Laser alignment of 4-chlorotoluene at 3 GW/cm²

Treat 4-chlorotoluene (SMILES Cc1ccc(Cl)cc1) as a rigid rotor with polarizabilities 20.28, 14.31 and 8.9 Å³ along its principal axes of inertia a, b and c (B3LYP/def2-SVPD), in a linearly polarized, nonresonant laser. With no angular momentum about the polarization, a state is a function of the polarization's direction n = (x, y, z) in that frame. In GHz, with L = −i n×∇ on the unit sphere, rounded rotational constants, a coupling of 0.3163 per Å³·GW/cm² and an isotropic shift dropped,

H = 5.5 L_x² + 0.957 L_y² + 0.819 L_z² − 10.8x² − 5.1y².

Ignoring nuclear spin, bound the ground level E, the distance δ to the lowest level that is odd under n → −n, and the alignment ⟨x²⟩. All claims are about this model, not about experiment.

Bounds, including derived ones, are rounded outwards (lower ones down, upper ones up). Percentages come from the printed numbers.

Write X = x², Y = y² and Z = z², so that X + Y + Z = 1. Since ‖(iL_x − w·yz)ψ‖² ≥ 0, L_x² ≥ w(Z − Y) − w²YZ for any real w, and cyclically for the other axes. The choices w = (−0.29, 2.5, −2.22) give

5.5 L_x² ≥ −1.595(Z − Y) − 0.46255YZ,
0.957 L_y² ≥ 2.3925(X − Z) − 5.98125ZX,
0.819 L_z² ≥ −1.81818(Y − X) − 4.0363596XY,

so H ≥ U ≈ −6.5893X − 5.3232Y − 3.9875Z − 0.4626YZ − 5.9813ZX − 4.0364XY. A quadratic on a triangle is lowest at a corner, or at a stationary point of an edge or of the inside. The corners give −6.5893, −5.3232 and −3.9875, and the stationary points −7.0667 at (0.717, 0, 0.283), −7.0646 at (0.657, 0.343, 0) and −7.0724 at (0.685, 0.161, 0.154). Hence E ≥ −7.073, where the potential alone gives −10.8.

The table shows what each square is worth, with the other w's optimized again. If the w's add to zero, U is the local energy of the exponential of a quadratic form, as in Barta's method. Slack is the distance to the best upper bound below, −6.58803380, relative to the zero-point energy 4.21.

choice | bound | slack
all three free | −7.073 | 12%
sum zero: (−0.29, 2.5, −2.21) | −7.074 | 12%
without 5.5 L_x² | −7.168 | 14%
without 0.957 L_y² | −8.07 | 35%
without 0.819 L_z² | −7.89 | 31%

Here the third free parameter gains almost nothing over Barta's form.

From above, |x|² has ⟨x²⟩ = 5/7 and energy 1.776·4/3 − 10.8·5/7 − 5.1/7, so E ≤ −6.074, too high by 12% of the zero-point energy. To converge, keep the spherical harmonics of one parity up to degree J (Ritz's upper bound), and among the rest replace the potential by −10.8. That lowers H and leaves only degree J + 2 coupled, while higher degrees lie above 0.819(J + 4)(J + 5) − 10.8.

J (even, odd) | E | odd level | δ | time
0, 1 | [−7.9, −5.3] | [−6.48, −5.72] | [−1.2, 2.2] | 9 ms
2, 3 | [−6.605, −6.535] | [−6.2066, −6.1972] | [0.328, 0.408] | 10 ms
4, 5 | [−6.58809, −6.58765] | [−6.205045, −6.205013] | [0.38260, 0.38308] | 20 ms
6, 7 | [−6.58803461, −6.58803380] | [−6.205041402, −6.205041364] | [0.382992, 0.382994] | 20 ms

This passes the three squares at J = 2. Without the laser δ would be 1.776, so it is now 0.22 of that. E is concave in the coefficient 10.8 of −x², with slope −⟨x²⟩. It is at least −6.52567 at 10.7 and −6.65068 at 10.9, and at most −6.58803 midway. So (−6.52567 + 6.58803)/0.1 ≤ ⟨x²⟩ ≤ (−6.58803 + 6.65068)/0.1, and the a axis of 4-chlorotoluene has 0.6236 ≤ ⟨x²⟩ ≤ 0.6265. The last Ritz state has means (0.625, 0.197, 0.178) for (X, Y, Z), uncertified.

Gaps and ratios use the printed bounds unless stated. Intermediate decimals and uncertified values are each rounded from full precision.